Choosing moments to bound the energy of a 12-site piece of the triangular lattice in the extended Hubbard model

The sites, with one orbital each, lie on a triangular grid:

     1       2
   3   4   5   6
 7   8       9  10
      11  12

The 18 nearest-neighbour bonds are 3–4–5–6, 7–8, 9–10, 11–12, 1–3, 1–4, 2–5, 2–6, 3–7, 3–8, 4–8, 5–9, 6–9, 6–10, 8–11 and 9–12. The Hamiltonian is H = −t Σ hᵢⱼ + U Σ nᵢ↑nᵢ↓ + V Σ (nᵢ − 1)(nⱼ − 1), where hᵢⱼ = Σσ (c†ᵢσ cⱼσ + h.c.) hops along a bond. Here t = 1, U = 12 and V = 3 on the bonds, so energies are in units of t.

E₀ is the lowest energy of this finite lattice model with 10 electrons. Which of 11 families of constraints raise a lower bound on it most?

Bounds are rounded outwards (lower ones down, upper ones up), and in the table of candidates, shares between 1.5% and 2% are rounded down. Unless stated otherwise, gaps and percentages come from the printed numbers.

The one-electron levels are −3.303, −2.823, −1.414, −0.618 (twice), 0.242, 0.303, 1.262, 1.414, 1.618 (twice) and 2.319, so 10 free electrons close a shell below a gap of 0.860, at a total of −17.55. With the interaction, the best determinant found, which breaks spin symmetry with |n↑ − n↓| up to 0.94, gives E₀ ≤ −6.802, and a Lanczos vector of spin 0 over 627,264 determinants gives E₀ ≤ −8.990. Their difference, 2.188, serves as the correlation energy.

A ground state makes the matrix ⟨A†B⟩ positive semidefinite for A, B in any list of operators, and has ⟨A†(Σnᵢ − 10)⟩ = 0, so the least ⟨H⟩ under these conditions is a lower bound. The first list has 1, cᵢσ, nᵢ, nᵢ↑nᵢ↓, cᵢ↑cᵢ↓, the spins Sᵢ and their adjoints. Averaging over spin rotations and the symmetry (1↔2, 3↔6, 4↔5, 7↔10, 8↔9, 11↔12) leaves 258 unknown moments, and the bound is −20.868. No state has the optimal moments found. They make site 3 empty, single and double with probabilities p₀ = 0.097, p₁ = 0.903 and p₂ = 0.000, for which Cauchy–Schwarz limits √(⟨h₁₃⟩² + ⟨h₃₄⟩² + ⟨h₃₇⟩² + ⟨h₃₈⟩²) to √(8p₁)(√p₀ + √p₂) = 0.84, yet they have √(0.938² + 0.853² + 1.025² + 0.867²) = 1.85.

At site 3 the equations of motion are
  [c₃↑, H] = −c₁↑ − c₄↑ − c₇↑ − c₈↑ + 12n₃↓c₃↑ + φc₃↑,
  [n₃↓c₃↑, H] = 12n₃↓c₃↑ + φn₃↓c₃↑ − (n₃↓c₁↑ − S⁻₃c₁↓ + c†₁↓c₃↑c₃↓) − (n₃↓c₄↑ − S⁻₃c₄↓ + c†₄↓c₃↑c₃↓) − (n₃↓c₇↑ − S⁻₃c₇↓ + c†₇↓c₃↑c₃↓) − (n₃↓c₈↑ − S⁻₃c₈↓ + c†₈↓c₃↑c₃↓),
where φ = 3(n₁ − 1) + 3(n₄ − 1) + 3(n₇ − 1) + 3(n₈ − 1) is the potential of the other sites.
They suggest some of these 11 candidates, each taken together with adjoints, spin-rotated images and i ↔ j:
- Hubbard operators: nᵢ↓cᵢ↑ on the 12 sites
- bond hops: c†ᵢσ cⱼσ′ on the 18 bonds
- bond pairs: cᵢσ cⱼσ′ on the 18 bonds
- spin-dressed electrons: Sᶻᵢcⱼ↑ + S⁻ᵢcⱼ↓ on the 18 bonds
- pair-dressed holes: c†ⱼ↓cᵢ↑cᵢ↓ on the 18 bonds
- exchange operators: Sᵢ·Sⱼ on the 18 bonds
- spin twists: Sᵢ×Sⱼ on the 18 bonds
- distant spin dressings: Sᶻᵢcₖ↑ + S⁻ᵢcₖ↓ on the 20 pairs i, k two bonds apart
- distant hops: c†ᵢσ cₖσ′ on the 20 pairs i, k two bonds apart
- two-site density matrices: ρ ⪰ 0 on the 18 bonds
- three-site density matrices: ρ ⪰ 0 on the 30 connected triples

Each round tries every candidate left. The table gives the share of the remaining gap that it closes, and the best is kept. A row ends when its family is kept, and too large means over 3500 moments. Nothing tried in round 6 reaches 2%, so we stop there. Figures for sets whose bounds aren't printed use unrounded values.

candidate | round 1 | round 2 | round 3 | round 4 | round 5 | round 6
Hubbard operators | 46% | 7% | 19%
bond hops | 70%
bond pairs | 28% | 10% | 1% | 1% | 1% | too large
spin-dressed electrons | 0% | 9% | 16% | 19%
pair-dressed holes | 24% | 1% | 0% | 3% | 7% | too large
exchange operators | 0% | 3% | 9% | 8% | 7% | too large
spin twists | 0% | 1.8% | 7% | 4% | 0.1% | too large
distant spin dressings | 0% | 1% | <0.1% | 6% | 7%
distant hops | 6% | 17% | 11% | 10% | 5% | too large
two-site density matrices | 37% | 15% | 0% | 0% | 0% | 0%
three-site density matrices | 67% | 38%

round | added | moments | largest block | seconds for the kept set | E₀ ≥ | gap/correlation energy
1 | bond hops | 827 | 30 | 0.8 | −12.551 | 163%
2 | three-site density matrices | 1743 | 30 | 3.3 | −11.199 | 101%
3 | Hubbard operators | 1787 | 30 | 4.1 | −10.770 | 81%
4 | spin-dressed electrons | 2245 | 30 | 5.7 | −10.434 | 66%
5 | distant spin dressings | 3459 | 50 | 15 | −10.330 | 61%

The spin-dressed electrons work together with the bond hops: they raise the bound by under 0.001 in round 1, but by 0.324 in round 2. Once the bond hops are in, the gain from three-site density matrices falls from 8.008 to 1.352. Leaving one family out of the final set multiplies its gap by 1.25 (bond hops), 2.0 (three-site density matrices), 1.30 (Hubbard operators), 1.25 (spin-dressed electrons) and 1.08 (distant spin dressings).

Here are some uncertified moments of the optima found, beside the symmetry-averaged trial state's. Some spin correlations are left out.

moment | round 1 | round 2 | round 5 | trial state
⟨n₁⟩ | 0.816 | 0.841 | 0.847 | 0.870
⟨n₃⟩ | 0.859 | 0.799 | 0.782 | 0.680
⟨n₄⟩ | 0.840 | 0.835 | 0.836 | 0.860
⟨n₇⟩ | 0.817 | 0.836 | 0.842 | 0.846
⟨n₈⟩ | 0.844 | 0.828 | 0.828 | 0.805
⟨n₁↑n₁↓⟩ | 0.010 | 0.017 | 0.019 | 0.018
⟨n₃↑n₃↓⟩ | 0.022 | 0.034 | 0.041 | 0.030
⟨n₄↑n₄↓⟩ | 0.025 | 0.041 | 0.054 | 0.037
⟨n₇↑n₇↓⟩ | 0.010 | 0.017 | 0.020 | 0.021
⟨n₈↑n₈↓⟩ | 0.028 | 0.046 | 0.057 | 0.038
⟨h₁₃⟩ | 0.805 | 0.741 | 0.704 | 0.570
⟨h₁₄⟩ | 0.789 | 0.779 | 0.780 | 0.846
⟨h₃₄⟩ | 0.501 | 0.693 | 0.688 | 0.765
⟨h₃₇⟩ | 0.811 | 0.751 | 0.738 | 0.720
⟨h₃₈⟩ | 0.493 | 0.716 | 0.715 | 0.870
⟨S₁·S₃⟩ | – | −0.206 | −0.166 | −0.031
⟨S₁·S₄⟩ | – | −0.253 | −0.263 | −0.430
⟨S₃·S₄⟩ | – | −0.129 | −0.115 | −0.152
⟨S₃·S₇⟩ | – | −0.204 | −0.180 | −0.110

The mean occupations per one-electron orbital, each rounded on its own, are:

level | round 1 | round 2 | round 5 | trial state
−3.303 | 1.854 | 1.853 | 1.766 | 1.715
−2.823 | 1.813 | 1.822 | 1.738 | 1.690
−1.414 | 1.755 | 1.762 | 1.623 | 1.510
−0.618 | 1.144 | 1.323 | 1.447 | 1.369
0.242 | 0.414 | 0.374 | 0.484 | 0.568
0.303 | 0.590 | 0.548 | 0.529 | 0.507
1.262 | 0.373 | 0.367 | 0.296 | 0.411
1.414 | 0.270 | 0.222 | 0.216 | 0.244
1.618 | 0.229 | 0.137 | 0.147 | 0.180
2.319 | 0.183 | 0.130 | 0.159 | 0.257

With the multipliers checked in interval arithmetic, the families kept give −10.330 ≤ E₀ ≤ −8.990. For other values of V, here is the bracket with the first list and Hubbard operators, and the share of it that one more family closes.

V | 0 | 1.5 | 6 | 12
E₀ ≤ | −8.275 | −8.544 | −16.350 | −65.104
E₀ ≥ | −10.202 | −12.511 | −26.629 | −81.750
bond hops | 3% | 37% | 65% | 15%
bond pairs | 0% | 0% | 1% | 24%
spin-dressed electrons | 55% | 27% | 5% | 2%
pair-dressed holes | 3% | 2% | 3% | 2%
exchange operators | 0% | 0% | 0% | 0%
spin twists | 0% | 0% | 0% | 0%
distant spin dressings | 36% | 15% | 1% | 0.3%
distant hops | 0% | 1% | 5% | 13%
two-site density matrices | 14% | 39% | 20% | 29%
three-site density matrices | 43% | 63% | 60% | 94%